Proving the ground-state spin of a seven-site cluster with 11 bonds as the repulsion varies

The seven sites have one orbital each, and the 11 bonds are 1–2–…–7, 1–5, 1–7, 2–6, 3–6 and 4–7. The Hamiltonian is H = −t Σ hᵢⱼ + U Σ nᵢ↑nᵢ↓, where hᵢⱼ = Σσ (c†ᵢσ cⱼσ + h.c.) hops along a bond. Here t = 1, so energies are in units of t.

E(S) is the finite model's lowest energy with eight electrons and total spin S. Which spin is lowest at each point of 0.25 ≤ U ≤ 4?

Lower bounds are rounded down, intervals where the spin is proved are rounded inwards, and those that contain a crossing outwards. Percentages come from the printed intervals.

The one-electron levels are −3.176, −0.904, −0.618, 0, 0.246, 1.618 and 2.834, so eight free electrons close a shell below a gap of 0.246. Values on a grid prove nothing in between, but each E is a minimum of functions linear in U, and so is concave. It therefore lies above the chord through any two lower bounds, between their points, and below the straight line ⟨H(U)⟩ of any one trial state, whose slope is that state's number of doubly occupied sites. The lower bounds below come from verified Cholesky factorizations (the numbers of multiplets are 490 for S = 0 and 588 for S = 1; 1.2 s in all), and the lines from the lowest state at each point, rounded upwards.

U | E(0) ≥ | line above E(0) | E(1) ≥ | line above E(1) | other spins ≥
0.25 | −8.7874 | −9.3898 + 2.4098U | −8.6352 | −9.1457 + 2.0426U | −6.4833
0.7 | −7.7245 | −9.3442 + 2.3141U | −7.7315 | −9.1132 + 1.9741U | −5.7194
0.8 | −7.5102 | −9.079 + 1.9612U | −7.5348 | −9.1019 + 1.959U | −5.5520
1 | −7.1221 | −9.0421 + 1.9202U | −7.1461 | −9.0747 + 1.9288U | −5.2198
1.5 | −6.1862 | −8.924 + 1.8253U | −6.2004 | −8.9817 + 1.8543U | −4.4056
1.8 | −5.6465 | −8.8383 + 1.7733U | −5.6507 | −8.9093 + 1.8104U | −3.9289
2 | −5.2951 | −8.7761 + 1.7406U | −5.2915 | −8.8545 + 1.7816U | −3.6162
2.4 | −4.6113 | −8.6415 + 1.6793U | −4.5903 | −8.7302 + 1.7251U | −3.0034
3 | −3.6289 | −8.4207 + 1.5973U | −3.5798 | −8.5114 + 1.6439U | −2.1159
4 | −2.0906 | −8.0256 + 1.4838U | −1.9988 | −8.0833 + 1.5212U | −0.7185

The lines above E(0) from U = 3 and 4 meet at U ≈ 3.48106, at a height of −2.8604. The nearest rival chord, under E(1), is at −2.8192 there and clears both ends too, so S = 0 on that whole interval. Between U = 2 and 1.8, the chord under E(1) minus the line −8.7761 + 1.7406U above E(0) goes from 0.0034 to −0.00768, which gives S = 0 from 2 down to 1.939. Between U = 1.8 and 2, the chord under E(0) minus the line −8.9093 + 1.8104U above E(1) goes from 0.00408 to −0.0066, which gives S = 1 from 1.8 up to 1.876. The points were chosen one at a time, each near the middle of a long stretch that was still open. Using every interval's chords and the lines from its two ends, they decide this much:

point added | proved | share of the range left open
0.25 and 4 | S = 0 on (0.25, 0.48) and (3.68, 4) | 85%
2 | S = 0 on (0.25, 0.55), (1.99, 2.03) and (3.44, 4) | 76%
1 | S = 0 on (0.25, 0.6), (1.98, 2.03) and (3.44, 4); S = 1 on (0.92, 1.23) | 66%
3 | S = 0 on (0.25, 0.6), (1.98, 2.11) and (2.58, 4); S = 1 on (0.92, 1.23) | 41%
1.5 | S = 0 on (0.25, 0.6), (1.96, 2.11) and (2.58, 4); S = 1 on (0.92, 1.69) | 28%
2.4 | S = 0 on (0.25, 0.6) and (1.96, 4); S = 1 on (0.92, 1.69) | 16%
0.8 | S = 0 on (0.25, 0.62) and (1.96, 4); S = 1 on (0.74, 1.69) | 10%
1.8 | S = 0 on (0.25, 0.62) and (1.94, 4); S = 1 on (0.74, 1.87) | 5.1%
0.7 | S = 0 on (0.25, 0.676) and (1.939, 4); S = 1 on (0.683, 1.876) | 1.9%

The singlet and the triplet cross somewhere in 0.676 ≤ U ≤ 0.683. At U = 0.7 their lines' slopes are 2.3141 and 1.9741, so raising U favours the triplet. The triplet and the singlet cross somewhere in 1.876 ≤ U ≤ 1.939. At U = 2 their lines' slopes are 1.7816 and 1.7406, so raising U favours the singlet.